A bulk donor with Weyl spin–orbit coupling, in a Zeeman field

In effective atomic units, H = ½p² + σ·p − 0.05σ_z − 1/r, with Pauli matrices σ. Enclose E, the lowest level with J_z = L_z + σ_z/2 = 1/2, in the 3D continuum.

Bounds, including intermediate ones, are rounded outwards (lower ones down, upper ones up). Gaps and percentages come from the printed numbers.

Without the attraction, H₀ has the lowest band ½p² − √(p_x² + p_y² + (p_z − 0.05)²). At its minimum the spin lies along the field, and the energy is E₀ = −1²/2 − 0.05 = −0.55.

Absorbing the coupling into a matrix gauge field costs at most (1 + 1 + 1)/2, so the diamagnetic inequality gives E ≥ −0.5 − 1.5 − 0.05 = −2.05. Giving 0.245p² to the attraction puts its lowest level in this sector, n = 1, at −0.5/0.49. Then the band of H₀ − 0.245p² starts at −1²/1.02 − 0.05 ≥ −1.0304. Together, E ≥ −2.0509. From above, the trial function e^(−λr) with nℓ, m, spin = 1s, 0, ↑ has ⟨H⟩ = 0.5λ² − λ − 0.05, and λ = 1 gives E ≤ −0.55.

To prove E ≥ ε, show that H − ε has no negative eigenvalue. For a share t of the kinetic energy, write H − ε = [t(p² + λ²)/2 − 1/r] + W. The bracket is diagonal in the Sturmians, which are Coulomb functions with the common exponent λ and ⟨1/r⟩ = 1, here times i^ℓ. Its entries are tλn − 1, with n = radial nodes + ℓ + 1, so only the first few are negative. If W ≥ 0, then W ≥ WP(PWP)⁻¹PW for any projector P (Aronszajn), and with P on a few Sturmians that leaves a finite matrix. For one function φ, with w = ⟨s, Wφ⟩ on each Sturmian s, the determinant changes sign, so that one negative eigenvalue is lifted, if ⟨φ, Wφ⟩ + Σw²/(tλn − 1) < 0. Sturmians left out of a table have w = 0.

Take t = 0.42, λ = 1.8 and ε = −1.6. Then the band of H₀ − 0.21p² starts at −1²/1.16 − 0.05 = −529/580. That is at least ε + tλ²/2 = −0.9196, so W ≥ 0. For the single Sturmian φ with nℓ, m, spin = 1s, 0, ↑,
  Wφ = [1.044/r − 0.02 + σ·p − 0.05σ_z]φ.
The table has each operator's element between s and φ at λ = 1. By scaling, w is their sum with the weights −0.02/1.8 ≈ −0.011111, 1 and −0.05/1.8 ≈ −0.027778, plus 1.044 for s = φ.
s (nℓ, m, spin) | overlap | σ·p | σ_z | w | tλn − 1 | w²/(tλn − 1)
1s, 0, ↑ | 1 | 0 | 1 | 1.005 | −0.244 | −4.139
2s, 0, ↑ | −√2/2 | 0 | −√2/2 | 0.02750 | 0.512 | 0.0015
2p, 1, ↓ | 0 | −1 | 0 | −1.000 | 0.512 | 1.953
2p, 0, ↑ | 0 | √2/2 | 0 | 0.7071 | 0.512 | 0.9765
The last column and ⟨φ, Wφ⟩ = 1.005 add up to −0.20 < 0. That lifts the bracket's only negative entry, so E ≥ −1.6.

A mixture φ = Σ c·s does better, at t = 0.37, λ = 1.8 and ε = −1.462. Then the band of H₀ − 0.185p² starts at −1²/1.26 − 0.05 ≥ −0.84366. That covers ε + tλ²/2 = −0.8626. With ⟨X⟩ for ⟨s, Xφ⟩ at λ = 1.8,
  w = ⟨s, Wφ⟩ = 1.134·n·c − 0.158⟨1⟩ + ⟨σ·p⟩ − 0.05⟨σ_z⟩.
s (nℓ, m, spin) | c | ⟨1⟩ | ⟨σ·p⟩ | ⟨σ_z⟩ | w | tλn − 1 | w²/(tλn − 1)
1s, 0, ↑ | 20 | 11.5039 | −12.2426 | 11.5039 | 8.0446 | −0.334 | −193.76
2s, 0, ↑ | −1 | −8.2874 | 0 | −8.2874 | −0.54422 | 0.332 | 0.892
2p, 1, ↓ | 8 | 8.88889 | −20.5774 | −8.88889 | −3.3934 | 0.332 | 34.684
2p, 0, ↑ | −6 | −6.66667 | 14.5504 | −6.66667 | 2.3291 | 0.332 | 16.339
3s, 0, ↑ | −1 | −0.98625 | 7.0683 | −0.98625 | 3.8714 | 0.998 | 15.018
3p, 1, ↓ | 0 | −4.4444 | 1.4142 | 4.4444 | 1.8942 | 0.998 | 3.5952
3p, 0, ↑ | 0 | 3.3333 | −1.0000 | 3.3333 | −1.6933 | 0.998 | 2.8730
3d, 1, ↓ | 0 | 0 | 0.48528 | 0 | 0.48528 | 0.998 | 0.236
3d, 0, ↑ | 0 | 0 | −0.39623 | 0 | −0.39623 | 0.998 | 0.157
4s, 0, ↑ | 0 | 0.96225 | 0 | 0.96225 | −0.20015 | 1.664 | 0.0241
4p, 1, ↓ | 0 | 0 | 1.8257 | 0 | 1.8257 | 1.664 | 2.0031
4p, 0, ↑ | 0 | 0 | −1.2910 | 0 | −1.2910 | 1.664 | 1.00
Here Σ cw = 116.4 and the last column sums to −116.9. Their total is negative, so E ≥ −1.462.

Now P takes all Sturmians with n ≤ N. The upper bound is Rayleigh–Ritz's in the same shells, with its own λ, and both are checked in interval arithmetic.
N | functions | λ | t | lower | upper | gap/binding | seconds, given λ
1 | 1 | 1.7 | 0.44 | −1.60 | −0.55 | 1.2 | 0.009
2 | 4 | 1.7 | 0.4 | −1.473 | −1.389 | 0.094 | 0.009
3 | 9 | 1.7 | 0.39 | −1.4460 | −1.428 | 0.020 | 0.009
5 | 25 | 1.7 | 0.39 | −1.44009 | −1.43973 | 4.0e-4 | 0.01
7 | 49 | 1.7 | 0.39 | −1.4399632 | −1.4399569 | 7.1e-6 | 0.01
10 | 100 | 1.7 | 0.39 | −1.439961111 | −1.439961098 | 1.5e-8 | 0.02
The binding energy obeys 0.889961098 ≤ E₀ − E ≤ 0.889961111, and relative gaps use its lower end. The earlier lower bounds fall short of the best upper one by 69% (diamagnetic inequality), 69% (shared kinetic energy), 18% (one-function projection) and 2.5% (mixture).

Perturbation theory from −1/2 adds −0.05 at first order, and −1.5 (ℓ = 1) at second order. Its total, −2.050, is below the best lower bound by 69% of the binding energy.

Keeping only the lowest angular momenta, at N = 5 and the same λ, with t searched afresh:
max ℓ | its weight in ψ at N = 10 (uncertified) | lower | upper
0 | 0.6341 | −1.58 | −0.54
1 | 0.3653 | −1.44023 | −1.43923
2 | 5.2e-4 | −1.44009 | −1.43973
3 | 4.4e-7 | −1.44009 | −1.43973

The best Ritz function's moments (uncertified), with the first trial's in brackets, are ⟨1/r⟩ ≈ 1.34 (1.00), ⟨r⟩ ≈ 1.06 (1.50), ⟨σ·p⟩ ≈ −1.49 (0) and ⟨σ_z⟩ ≈ 0.551 (1.00).

Other levels, bounded the same way:
sector | level | lower | upper | level − E ≥ | ≤
J_z = −1/2 | 1 | −1.39016 | −1.39015 | 0.04980 | 0.04982
J_z = 3/2 | 1 | −0.94793 | −0.94792 | 0.49203 | 0.49205
J_z = −3/2 | 1 | −0.92214 | −0.92212 | 0.51782 | 0.51785

Varying a factor on the coupling:
factor | E₀ | binding at least | at most
0.3 | −0.095 | 0.56429 | 0.56430
0.7 | −0.295 | 0.74342 | 0.74347
1 | −0.55 | 0.88996 | 0.88997
1.4 | −1.03 | 1.08290 | 1.08292